Solvable potentials from below for a well with exponential walls

(a) A particle on the line has H = −d²/dx² + V with V = 4e^(−2x) − 9e^(−x) + 2e^(2x) (ħ²/2m = 1). E₀ < E₁ < … are its levels. Bound the first levels from below, each by its own solvable potential, and enclose the spacing E₁ − E₀.
(b) As in (a), with V = 9e^(−2x) − 9e^(−x) + 2e^(2x).

Bounds are rounded outwards (lower ones down, upper ones up). Percentages and bounds on E₁ − E₀ come from the rounded numbers as printed.

(a) Put y = e^(−x) > 0, so that y′ = −y and V = 4y² − 9y + 2/y².

By the min–max principle, V ≥ V₀ + C everywhere puts each level at least C above the matching level of V₀. The best V₀ can differ for each n.

Level n = 0. The Morse potential V₀ = 4y² − 12y has levels eₙ = −(5/2 − n)² for n < 5/2, and a continuum from 0. Since
  y²(V − V₀ − 39/8) = 3y³ − 39y²/8 + 2 = 3y(y − 1)² + (9/8)(y − 4/3)² ≥ 0
min–max gives E₀ ≥ −25/4 + 39/8 = −11/8.

Level n = 1. The Morse potential V₀ = 4y² − 14y has levels eₙ = −(3 − n)² for n < 3, and a continuum from 0. Since
  y²(V − V₀ − 55/8) = 5y³ − 55y²/8 + 2 = 5y(y − 1)² + (25/8)(y − 4/5)² ≥ 0
min–max gives E₁ ≥ −4 + 55/8 = 23/8.

Level n = 2. The Morse potential V₀ = 4y² − 18y has levels eₙ = −(4 − n)² for n < 4, and a continuum from 0. Since
  y²(V − V₀ − 10) = 9y³ − 10y² + 2 = 9y(y − 2/3)² + 2(y − 1)² ≥ 0
min–max gives E₂ ≥ −4 + 10 = 6.

Upper bounds. The eigenvalues of H on any two-dimensional subspace, its Ritz values, lie above E₀ and E₁ in turn. Take φ = y⁴ e^(−7y/2) and the orthogonal χ = (y − 8/7)φ. Matrix elements are taken as (g, Hh) = ∫(g′h′ + Vgh). Averaging over the normalized φ², ⟨yⁿ⁺¹⟩/⟨yⁿ⟩ = (n + 8)/7, so ⟨1/y²⟩ = 7/6, ⟨1/y⟩ = 1, ⟨y⟩ = 8/7, ⟨y²⟩ = 72/49, ⟨y³⟩ = 720/343 and ⟨y⁴⟩ = 7920/2401. Then
  (φ, Hφ) = ⟨65y²/4 − 37y + 16 + 2/y²⟩ = 1170/49 − 296/7 + 16 + 7/3 = −11/147
  (φ, Hχ) = ⟨65y³/4 − 827y²/14 + 436y/7 − 128/7 + 2/y − 16/(7y²)⟩ = 11700/343 − 29772/343 + 3488/49 − 128/7 + 2 − 8/3 = −470/1029
  (χ, Hχ) = ⟨65y⁴/4 − 568y³/7 + 6801y²/49 − 4608y/49 + 1122/49 − 32/(7y) + 128/(49y²)⟩ = 128700/2401 − 408960/2401 + 489672/2401 − 36864/343 + 1122/49 − 32/7 + 64/21 = 1150/1029
  ‖χ‖² = ⟨y² − 16y/7 + 64/49⟩ = 72/49 − 128/49 + 64/49 = 8/49
The Ritz values solve (E + 11/147)(E − 575/84) = 55225/43218, so E₀ ≤ 1327/392 − √((4069/1176)² + 55225/43218) < −0.2 and E₁ ≤ 1327/392 + √((4069/1176)² + 55225/43218) < 7.1.

So −1.4 ≤ E₀ ≤ −0.2 and 2.8 ≤ E₁ ≤ 7.1, which gives 3.0 ≤ E₁ − E₀ ≤ 8.5. Numerically (not certified) the levels are −0.36, 6.64 and 14.37, so the lower bounds −1.4, 2.8 and 6.0 miss by 15%, 55% and 120% of the first spacing.

(b) Put y = e^(−x) > 0, so that y′ = −y and V = 9y² − 9y + 2/y².

Level n = 0. The Morse potential V₀ = 9y² − 15y has levels eₙ = −(2 − n)² for n < 2, and a continuum from 0. Since
  y²(V − V₀ − 39/5) = 6y³ − 39y²/5 + 2 = (y − 5/6)²(6y + 43/40) + (9/8)(y − 19/18)² ≥ 0
min–max gives E₀ ≥ −4 + 39/5 = 19/5.

Level n = 1. The Morse potential V₀ = 9y² − 21y has levels eₙ = −(3 − n)² for n < 3, and a continuum from 0. Since
  y²(V − V₀ − 12) = 12y³ − 12y² + 2 = (y − 2/3)²(12y + 4) + 2/9 ≥ 0
min–max gives E₁ ≥ −4 + 12 = 8.

Level n = 2. The Morse potential V₀ = 9y² − 27y has levels eₙ = −(4 − n)² for n < 4, and a continuum from 0. Since
  y²(V − V₀ − 16) = 18y³ − 16y² + 2 = 18y(y − 2/3)² + 8(y − 1/2)² ≥ 0
min–max gives E₂ ≥ −4 + 16 = 12.

Upper bounds. Take φ = y⁵ e^(−6y) and the orthogonal χ = (y − 5/6)φ. Averaging over the normalized φ², ⟨yⁿ⁺¹⟩/⟨yⁿ⟩ = (n + 10)/12, so ⟨1/y²⟩ = 2, ⟨1/y⟩ = 4/3, ⟨y⟩ = 5/6, ⟨y²⟩ = 55/72, ⟨y³⟩ = 55/72 and ⟨y⁴⟩ = 715/864. Then
  (φ, Hφ) = ⟨45y² − 69y + 25 + 2/y²⟩ = 275/8 − 115/2 + 25 + 4 = 47/8
  (φ, Hχ) = ⟨45y³ − 225y²/2 + 175y/2 − 125/6 + 2/y − 5/(3y²)⟩ = 275/8 − 1375/16 + 875/12 − 125/6 + 8/3 − 10/3 = −7/48
  (χ, Hχ) = ⟨45y⁴ − 156y³ + 769y²/4 − 1175y/12 + 697/36 − 10/(3y) + 25/(18y²)⟩ = 3575/96 − 715/6 + 42295/288 − 5875/72 + 697/36 − 40/9 + 25/9 = 37/36
  ‖χ‖² = ⟨y² − 5y/3 + 25/36⟩ = 55/72 − 25/18 + 25/36 = 5/72
The Ritz values solve (E − 47/8)(E − 74/5) = 49/160, so E₀ ≤ 827/80 − √((357/80)² + 49/160) < 5.9 and E₁ ≤ 827/80 + √((357/80)² + 49/160) < 14.9.

So 3.8 ≤ E₀ ≤ 5.9 and 8.0 ≤ E₁ ≤ 14.9, which gives 2.1 ≤ E₁ − E₀ ≤ 11.1. Numerically (not certified) the levels are 5.71, 14.30 and 23.73, so the lower bounds 3.8, 8.0 and 12.0 miss by 22%, 73% and 137% of the first spacing.